Ising network of six spins with a mode that stretches one bond and shortens another

With Pauli matrices X, Y, Z, and no cut-off on the quanta, whose energy is the unit,
H = h + a†a + gV(a + a†), g = 0.8,
h = X₁ + X₂ + X₃ + X₄ + X₅ + X₆ + 0.5(Z₁Z₂ + Z₁Z₃ + Z₂Z₃ + Z₂Z₄ + Z₂Z₅ + Z₂Z₆ + Z₃Z₄ + Z₃Z₆ + Z₄Z₅),
V = −Z₁Z₂ + Z₁Z₃.
Enclose the lowest energy E.

Bounds are rounded outwards (lower ones down, upper ones up). Gaps come from the printed numbers.

h has the lowest level −6.4526. With |A|² = A†A, dropping |a + gV|² leaves h − 0.64V² ≥ −8.177, where
V² = 2 − 2Z₂Z₃.
The bound ignores the commutators
C = [h, V] = 2i(Y₁Z₂ + Z₁Y₂ − Y₁Z₃ − Z₁Y₃),
D = [V, C] = −8X₁ − 4(X₂ + X₃) + 8X₁Z₂Z₃,
C†C = 16 + 8(X₁X₂ + X₁X₃ − Y₂Y₃ − Z₂Z₃).

Eigenstates have ⟨[H, Va]⟩ = ⟨(C − V)a − gV²⟩ = 0. Adding cg times this and its adjoint turns the square into |a + g(1 − c)V − gcC|², and leaves h − g²[(1 + c²)V² − c(1 − c)D + c²C†C]. Its lowest level, a lower bound on E for any c, is at least −7.655 at c = 0.05, −7.300 at 0.1, −7.113 at 0.15, −7.791 at 0.2 and −8.579 at 0.25 (near the best of eleven values tried, 20 ms in all). For c = 0.15 the operator is
h − 0.6544V² + 0.0816D − 0.0144C†C = −1.5392 + 0.3472X₁ + 0.6736(X₂ + X₃) + X₄ + X₅ + X₆ − 0.1152(X₁X₂ + X₁X₃ − Y₂Y₃) + 0.5(Z₁Z₂ + Z₁Z₃ + Z₂Z₄ + Z₂Z₅ + Z₂Z₆ + Z₃Z₄ + Z₃Z₆ + Z₄Z₅) + 1.924Z₂Z₃ + 0.6528X₁Z₂Z₃.

The adiabatic bound works with the coordinate q = (a + a†)/2 instead. The zero-point energy of an oscillator of frequency κ gives a†a ≥ (1 − κ²)q² − (1 − κ)/2, and what is left can be minimized at each q. The lowest level of h + 1.6qV is concave in q, so it lies above its chords, and its slope is at most 3.2 in size. At q = 0, ±0.25, …, ±2 it is at least −6.453, −6.54, −6.799, −7.217, −7.759, −8.385, −9.064, −9.777, −10.512. With κ = 0.15 the worst piece is −4.99 − 2.716q + 0.9775q² − 0.425, at q ≈ 1.389, so E ≥ −7.302. A finer and wider grid gives −7.297 at κ = 0.15, and a coherent state at q = −1.375 gives E ≤ −6.828.

Ritz gives −6.729 with 1 quantum, −6.846 with 2, −6.968 with 4 and −7.01163 with 8. From below, E ≥ x if every 64×64 pivot Fₙ = h + n − x − (n + 1)g²VFₙ₊₁⁻¹V is positive, where a completed square shows Fₙ ≥ n/2 for large n. With that and Ritz at 25 quanta, E is in [−7.0122973, −7.0122972] (90 ms). Relative to the shift from h's level (≈ 0.560) the gaps are 208% (square), 18% (commutator) and 51% (adiabatic).

uncertified means | h | V² | D | C†C
lowest level at c = 0 | −6.12 | 3.21 | 18.87 | 28.21
at c = 0.15 | −6.27 | 2.93 | 18.26 | 29.03
Ritz state, with ⟨a†a⟩ ≈ 1.0 | −5.51 | 3.11 | 11.04 | 29.14

As g varies, with the lower bounds on the left:
g | square | commutator (c) | adiabatic (κ) | E | coherent state
0.2 | −6.536 | −6.485 (0.15) | −6.478 (0.95) | [−6.471, −6.470] | −6.452
0.4 | −6.809 | −6.586 (0.15) | −6.553 (0.8) | [−6.529, −6.528] | −6.452
0.6 | −7.331 | −6.781 (0.15) | −6.720 (0.5) | [−6.659, −6.658] | −6.452
0.8 | −8.177 | −7.113 (0.15) | −7.297 (0.15) | [−7.013, −7.012] | −6.828
1.2 | −10.985 | −9.852 (0.05) | −10.168 (0.05) | [−9.691, −9.690] | −9.676
1.6 | −15.259 | −14.310 (0.03) | −14.555 (0) | [−14.058, −14.057] | −14.051